Is there a bond in the 14qσ state of LiH³⁺?

An electron in ℝ³ has H = −½Δ − 3/r_A − 1/r_B in atomic units, with A and B fixed R apart. In ξ = (r_A+r_B)/R and η = (r_B−r_A)/R, the level that becomes 14q in the united atom, 14qσ, has axial angular momentum m = 0, one node in ξ and 12 nodes in η. With its energy E(R), does W = E + 3/R have a well, or dip under its limit at infinite R?

Bounds are rounded outwards (lower ones down, upper ones up), with the well's depth rounded down and distances after "good to" up. The percentage comes from the printed numbers.

The levels 2sσ, 3pσ, … differ only in η nodes and never cross. At large R the first 12 go to A's n = 2 to 11 and B's n = 2 to 3, so 14qσ ends at −1/32 on B (in a tie B's state is lower, as it feels the larger neighbour), with n = 4 and parabolic numbers n₁ = 1, n₂ = 2. There W ≈ −1/32 − 18/R² + 216/R³ (uncertified), which attracts at long range through the n = 4 state's dipole in the field of charge 3.

With E = −2p²/R², 2r_Ar_B(H−E) is the sum of X = −∂(ξ²−1)∂ + p²(ξ²−1) − 4Rξ on ξ > 1 and Y = −∂(1−η²)∂ + p²(1−η²) − 2Rη on |η| < 1. X's second eigenvalue α and Y's 13th β grow with p and cancel at the level, so 14qσ lies above a trial energy exactly when α + β > 0 there. On Laguerre and Legendre series, X and Y are diagonal plus a sum of squares. Dropping the squares beyond a cut gives exact floors under α and β, and zeroing the coefficients beyond it gives ceilings.
An uncertified scan of the curve suggests three distances, and their energies the trial value W = −0.02605, where p² = 1.5R + 0.013025R²:
R = 80, p² ≈ 203.36: α ≥ −269 and β ≥ 280, so α + β ≥ 11.
R = 100, p² ≈ 280.25: α ≤ −335.5 and β ≤ 335.2, so α + β ≤ −0.3.
R = 120, p² ≈ 367.56: α ≥ −402.6 and β ≥ 403.1, so α + β ≥ 0.5.
So W is under −0.02605 at 100 but above it at 80 and 120, and has a minimum between. Shorter cuts at N Laguerre and L Legendre terms show how many that takes:
N | L | W(80) ≥ | W(100) ≤ | W(120) ≥ | well? | time
3 | 18 | −0.04057 | −0.02142 | −0.06460 | undecided | 9 ms
4 | 20 | −0.02999 | −0.02396 | −0.05555 | undecided | 9 ms
4 | 23 | −0.02287 | −0.02569 | −0.03270 | undecided | 10 ms
4 | 26 | −0.02258 | −0.02610 | −0.02675 | undecided | 10 ms
5 | 29 | −0.02184 | −0.02613 | −0.02601 | yes | 10 ms
5 | 32 | −0.02184 | −0.02614 | −0.02597 | yes | 10 ms

Closer triples narrow it. W(106) is at least 1.2×10⁻⁵ under W(104) and 1.6×10⁻⁵ under W(108). W(105.8) is at least 1.7×10⁻⁷ under W(105.6) and 1.2×10⁻⁷ under W(106). So a minimum lies within 0.2 of 105.8, where W ≤ −0.026294.

Here are more enclosures along 14qσ. The kinetic energy T, and W's slope, which the virial theorem gives as −(W+T)/R from unrounded values, are uncertified.
R | E | W + 1/32 | T | slope
63 | [−0.0579, −0.0578] | [0.0209, 0.0211] | 0.0742 | −0.0010
85 | [−0.05889, −0.05888] | [0.00765, 0.00767] | 0.0492 | −0.00030
106 | [−0.05460, −0.05459] | [0.00495, 0.00497] | 0.0262 | 1.4×10⁻⁶
125 | [−0.04991, −0.04990] | [0.00534, 0.00535] | 0.0260 | −9.3×10⁻⁷
170 | [−0.04513, −0.04512] | [0.00376, 0.00378] | 0.0343 | −4.0×10⁻⁵
260 | [−0.04182, −0.04181] | [0.00096, 0.00098] | 0.0363 | −2.3×10⁻⁵

To cover the gaps between these points, note that the product RE falls as R grows, with slope −T. So a floor under E at R keeps W ≥ −0.0266 inwards as far as (RE + 3)/(−0.0266):
E(125) ≥ −0.04991 gives RW ≥ −3.23875, good to 121.8.
E(121.8) ≥ −0.05056 gives RW ≥ −3.158208, good to 118.8.
E(118.8) ≥ −0.05124 gives RW ≥ −3.087312, good to 116.1.
E(116.1) ≥ −0.05191 gives RW ≥ −3.026751, good to 113.8.
E(113.8) ≥ −0.0525 gives RW ≥ −2.9745, good to 111.9.
E(111.9) ≥ −0.053 gives RW ≥ −2.9307, good to 110.2.
E(110.2) ≥ −0.05346 gives RW ≥ −2.891292, good to 108.7.
E(108.7) ≥ −0.05387 gives RW ≥ −2.855669, good to 107.4.
E(107.4) ≥ −0.05422 gives RW ≥ −2.823228, good to 106.2.
E(106.2) ≥ −0.05455 gives RW ≥ −2.79321, good to 105.1.
In all, 23 steps reach 0, the shortest 1.1 long at R = 106. W ≥ −0.02635 takes 56 steps (0.6 s). W ≥ −0.026305 takes 130 steps (1.3 s).

So the least W for R ≤ 125 is in [−0.026305, −0.026294], a gap of 2.9% of the depth 0.000384 that comes next. Leaving the well outwards costs at least 0.000384 hartree, as W(125) ≥ −0.02591. Its bottom is at least 0.0049 above −1/32, so this well is only metastable. The attractive tail suggests another, shallow well beyond R = 260, which isn't examined here.